The Neumann gap of a polyomino of 24 squares

· · · · · · A B ·
· · · C · D E · ·
F G H I · J · · ·
· · · K L M N O ·
· P Q R · · · S T
U V W · · · · · ·
X · · · · · · · ·

With ∂ψ/∂n = 0 on the boundary of these 24 unit squares, the continuum −∇² has λ₁ = 0. Bound λ₂. Where does the comparison with a graph lose?

Bounds are rounded outwards (lower ones down, upper ones up). Widths come from the printed bounds.

Let m be the mean of ψ on a square. Over adjacent pairs, Σ(m − m′)² ≤ ∫|∇ψ|², and the variance within the squares is at most ∫|∇ψ|²/π². Adding the variances between and within them gives 1/λ₂ ≤ 1/a + 1/π², where a is the gap of the squares' graph Laplacian.

Dropping VW leaves a tree. Join every pair of squares by its path. By Cauchy–Schwarz, 24/a is at most the largest total length of the paths through one link.

link | smaller side | sizes | each side's summed distances to it | total length
KL | ABDEJLMNOST | 11, 13 | 35, 36 | 11×13 + 13×35 + 11×36 = 994
LM | ABDEJMNOST | 10, 14 | 25, 49 | 10×14 + 14×25 + 10×49 = 980
KR | PQRUVWX | 7, 17 | 17, 58 | 7×17 + 17×17 + 7×58 = 814
QR | PQUVWX | 6, 18 | 11, 75 | 6×18 + 18×11 + 6×75 = 756
JM | ABDEJ | 5, 19 | 10, 73 | 5×19 + 19×10 + 5×73 = 650
IK | CFGHI | 5, 19 | 7, 70 | 5×19 + 19×7 + 5×70 = 578
PQ | PUVX | 4, 20 | 6, 94 | 4×20 + 20×6 + 4×94 = 576
DJ | ABDE | 4, 20 | 6, 92 | 4×20 + 20×6 + 4×92 = 568
MN | NOST | 4, 20 | 6, 78 | 4×20 + 20×6 + 4×78 = 512
PV | UVX | 3, 21 | 3, 114 | 3×21 + 21×3 + 3×114 = 468
DE | ABE | 3, 21 | 3, 112 | 3×21 + 21×3 + 3×112 = 462
NO | OST | 3, 21 | 3, 98 | 3×21 + 21×3 + 3×98 = 420
HI | FGH | 3, 21 | 3, 90 | 3×21 + 21×3 + 3×90 = 396
UV | UX | 2, 22 | 1, 135 | 2×22 + 22×1 + 2×135 = 336
AE | AB | 2, 22 | 1, 133 | 2×22 + 22×1 + 2×133 = 332
OS | ST | 2, 22 | 1, 119 | 2×22 + 22×1 + 2×119 = 304
GH | FG | 2, 22 | 1, 111 | 2×22 + 22×1 + 2×111 = 288
UX | X | 1, 23 | 0, 157 | 23 + 157 = 180
AB | B | 1, 23 | 0, 155 | 23 + 155 = 178
ST | T | 1, 23 | 0, 141 | 23 + 141 = 164
FG | F | 1, 23 | 0, 133 | 23 + 133 = 156
QW | W | 1, 23 | 0, 103 | 23 + 103 = 126
CI | C | 1, 23 | 0, 95 | 23 + 95 = 118

So a ≥ 12/497 and λ₂ ≥ 0.0240. The full Laplacian has the diagonal (2, 1, 1, 2, 2, 1, 2, 2, 3, 2, 3, 2, 3, 2, 2, 2, 3, 2, 2, 1, 2, 3, 2, 1). With 0.044 taken off it, the pivots are 1.96, 0.445, 0.956, 1.96, 0.346, 0.956, 0.910, 0.857, 0.743, 0.689, 1.61, 1.34, 0.755, 0.632, 0.375, 1.96, 2.44, −2.78, 1.72, 0.374, 1.96, 1.79, 0.457, 4.7×10⁻⁵. Only R's is negative, so a > 0.044 and λ₂ ≥ 0.0438. From above, try a bilinear ψ with these corner values:

  ·   ·   ·   ·   ·   ·  21  22  22   ·
  ·   ·   ·  −9  −9  18  20  21  22   ·
−12 −11 −10  −8  −8  16  17  20   ·   ·
−12 −11 −10  −8  −5   8  13  17  18   ·
  · −18 −17 −11  −6   5  13  18  19  20
−21 −19 −17 −14 −11   ·   ·  20  20  20
−21 −21 −18 −17   ·   ·   ·   ·   ·   ·
−22 −22   ·   ·   ·   ·   ·   ·   ·   ·

Summed from A to X, ∫|∇ψ|² = (12 + 4 + 6 + 52 + 52 + 6 + 6 + 24 + 36 + 286 + 124 + 892 + 276 + 124 + 12 + 16 + 144 + 196 + 16 + 4 + 16 + 52 + 52 + 6)/6 = 1207/3, ∫ψ² = (15882 + 17032 + 2604 + 11368 + 13714 + 4764 + 3972 + 2928 + 1908 + 6700 + 2086 + 454 + 3558 + 8434 + 11670 + 11350 + 7902 + 4066 + 13348 + 14044 + 15136 + 12682 + 9826 + 16644)/36 = 53018/9 and ∫ψ = 3/2. Without its mean, ψ gives λ₂ ≤ 0.0683. On triangles of diameter h, Crouzeix–Raviart elements with Liu's correction, and conforming linear ones, give these lower and upper bounds:

h | edges | lower | upper | width/upper | time
1 | 168 | 0.0513 | 0.0683 | 25% | 20 ms
1/2 | 624 | 0.0552 | 0.0621 | 11% | 30 ms
1/4 | 2400 | 0.0570 | 0.0598 | 4.7% | 60 ms
1/8 | 9408 | 0.0578 | 0.0590 | 2.0% | 0.5 s (also bounding λ₃ to λ₆)

Test each step on an accurate normalized trial state, of energy 0.05835 (uncertified). Its Σ(m − m′)² is 0.0455, which is 78% of that energy. Its means carry 99.6% of the norm, and their Rayleigh quotient on the graph is 0.0457, against a ≈ 0.0440. The largest jumps in m are 0.11 at LM, 0.10 at KL, 0.059 at QR and 0.057 at MN.